Temple's bound for HeH₄⁵⁺ as a piece of the body-centred cubic lattice

Nuclei 1–5, of charges 1, 2, 1, 1, 1, are fixed at (0,0,1), (0,2,1), (1,1,0), (2,2,1) and (3,3,2), in units of 2/√3. An electron in ℝ³, at distances r₁, …, r₅ from them, has H = −½Δ − 1/r₁ − 2/r₂ − 1/r₃ − 1/r₄ − 1/r₅ in atomic units. We enclose its ground energy E from a trial function's mean ⟨H⟩ and variance σ².

Bounds are rounded outwards (lower ones down, upper ones up), and gaps come from the printed numbers. Each basis's ⟨H⟩ and Eckart's numerator are rounded up, and ρ and Eckart's denominator down.

The point group is C₁, and no two sites are equivalent. The distances, which the sums use unrounded, are
site | to 1 | to 2 | to 3 | to 4 | to 5 | others' charge/distance, summed | ⟨H⟩ in its 1s orbital
1 | 0 | 2.31 | 2 | 3.27 | 5.03 | 1.87 | −2.31
2 | 2.31 | 0 | 2 | 2.31 | 3.83 | 1.63 | −3.63
3 | 2 | 2 | 0 | 2 | 4 | 2.25 | −2.64
4 | 3.27 | 2.31 | 2 | 0 | 2 | 2.17 | −2.59
5 | 5.03 | 3.83 | 4 | 2 | 0 | 1.47 | −1.94

If ρ is at most the next level, then ⟨(H−E)(H−ρ)⟩ ≥ 0, so E ≥ ⟨H⟩ − σ²/(ρ − ⟨H⟩) once ⟨H⟩ < ρ. Birman–Schwinger with N Sturmian shells on each of the 5 sites and a bounded tail certifies these floors under the first three levels:
N | lowest | second | third | time
2 | −5.56 | −3.70 | −3.61 | 20 ms
4 | −4.11 | −2.89 | −2.58 | 40 ms
6 | −3.82 | −2.77 | −2.48 | 0.2 s
8 | −3.74 | −2.74 | −2.46 | 1.3 s
9 | −3.723 | −2.727 | −2.452 | 2.6 s
So take ρ = −2.73.

As a first trial function u, add up
3e^(−0.4r₂²) + 10e^(−3r₂²);
e^(−3r₃²).
With T = −½Δ and V = T − H, normalized u has ⟨T⟩ = 1.660, ⟨V⟩ = 5.168, ‖Tu‖² = 8.80, 2⟨Tu,Vu⟩ = 28.90 and ⟨V²⟩ = 37.20. So ⟨H⟩ is in [−3.508, −3.507] and σ² = ‖Hu‖² − ⟨H⟩² ≈ 8.80 − 28.90 + 37.20 − 12.30, from unrounded integrals, is at most 4.80, which gives E ≥ −3.508 − 4.80/0.777 ≥ −9.69.

Now give each site Gaussians with exponents 0.08×2.5ʲ, j = 0–31 for s, 1–10 for p, 1–6 for d and 2–4 for f; the interval integrals take 7.7 s. Temple uses the Ritz vector, and Lehmann's bound is Temple's maximized over the basis, which grows in j or in angular momentum, whichever gives the smaller σ². The split is the percentage of σ² within 0.06 of a site, from 0.06 to 0.6, and beyond 0.6 (uncertified).
basis | size | ⟨H⟩ | σ² ≤ | split | Temple | Lehmann | its gap/(−E)
s, j≤3 | 20 | −3.445 | 3.61 | 35/54/11 | −8.50 | −6.18 | 74%
s, j≤6 | 35 | −3.643 | 3.02 | 84/14/2 | −6.96 | −5.15 | 41%
s, j≤10 | 55 | −3.649 | 0.668 | 89/3/8 | −4.38 | −4.21 | 15%
s, j≤15 | 80 | −3.649 | 0.132 | 49/9/42 | −3.80 | −3.78 | 3.6%
sp, j≤15 | 230 | −3.6742 | 0.0667 | 91/1/8 | −3.745 | −3.733 | 1.6%
sp, j≤20 | 255 | −3.6742 | 0.0124 | 52/7/41 | −3.688 | −3.686 | 0.32%
sp, j≤25 | 280 | −3.67425 | 0.00669 | 12/13/75 | −3.6814 | −3.6796 | 0.15%
spd, j≤25 | 430 | −3.67517 | 0.00116 | 58/9/33 | −3.6764 | −3.6763 | 0.031%
spd, j≤31 | 460 | −3.675178 | 0.000567 | 15/18/67 | −3.67578 | −3.67560 | 0.011%
spdf, j≤31 | 565 | −3.675211 | 0.000146 | 39/18/43 | −3.67537 | −3.67533 | 0.0032%
In the last row Temple's bound is 0.000146/0.945 ≈ 0.00015 under ⟨H⟩, and beats the Sturmian floor −3.723.

Raising the top exponent from 74506 to 7.3×10⁶ divides σ² by 5.4 and lifts Temple's bound by 0.057, while the unrounded ⟨H⟩ moves by 3×10⁻⁸. A missing cusp costs variance in proportion to (charge × ψ)² at the site. The best ψ has |ψ| = 0.058 at {1}, |ψ| = 1.5 at {2}, |ψ| = 0.13 at {3}, |ψ| = 0.078 at {4} and |ψ| = 0.0043 at {5}, which, counting every site, predicts shares of <1%, 100%, <1%, <1% and <1%; within 0.06 of the sites, the row sp, j≤15 has <1%, 100%, <1%, <1% and <1%. In the row s, j≤6, Lehmann's vector cuts Temple's error, measured from −3.675211, 2.2-fold although only 51% of it is the wanted state; 43% is the last row's second Ritz state, at −2.71.

Leaving out some of the 565 functions moves the two unrounded bounds as follows:
left out | ⟨H⟩ rises by | Lehmann falls by
j>10 | 2.9×10⁻⁵ | 0.21
exponents up to 0.2 | 5.5×10⁻⁵ | 0.00017
p | 0.0044 | 0.011
d | 0.00068 | 0.0028
f | 3.3×10⁻⁵ | 0.00028
those on {1} | 0.00038 | 0.0014
those on {2} | 0.38 | 0.30
those on {3} | 0.0017 | 0.0024
those on {4} | 0.00066 | 0.00095
those on {5} | 2.8×10⁻⁶ | 1.7×10⁻⁵

The second level's floor from N = 2, −3.70, is under E itself and can't serve as ρ. With ρ = −2.89 from N = 4, Temple's last gap would be 0.00019 in place of 0.00015. Lehmann's method with two levels under ρ = −2.46 gives E ≥ −3.67530. Its floor for the second level, with the second Ritz value, puts that level in [−2.70762, −2.70740], which is [0.96759, 0.96790] above E. By Eckart's inequality, at most (⟨H⟩ − E)/(ρ − E) ≤ 8.9×10⁻⁵/0.945 ≤ 9.5×10⁻⁵ of the last Ritz vector's squared norm lies outside the true state. Altogether −3.6753 ≤ E ≤ −3.675211.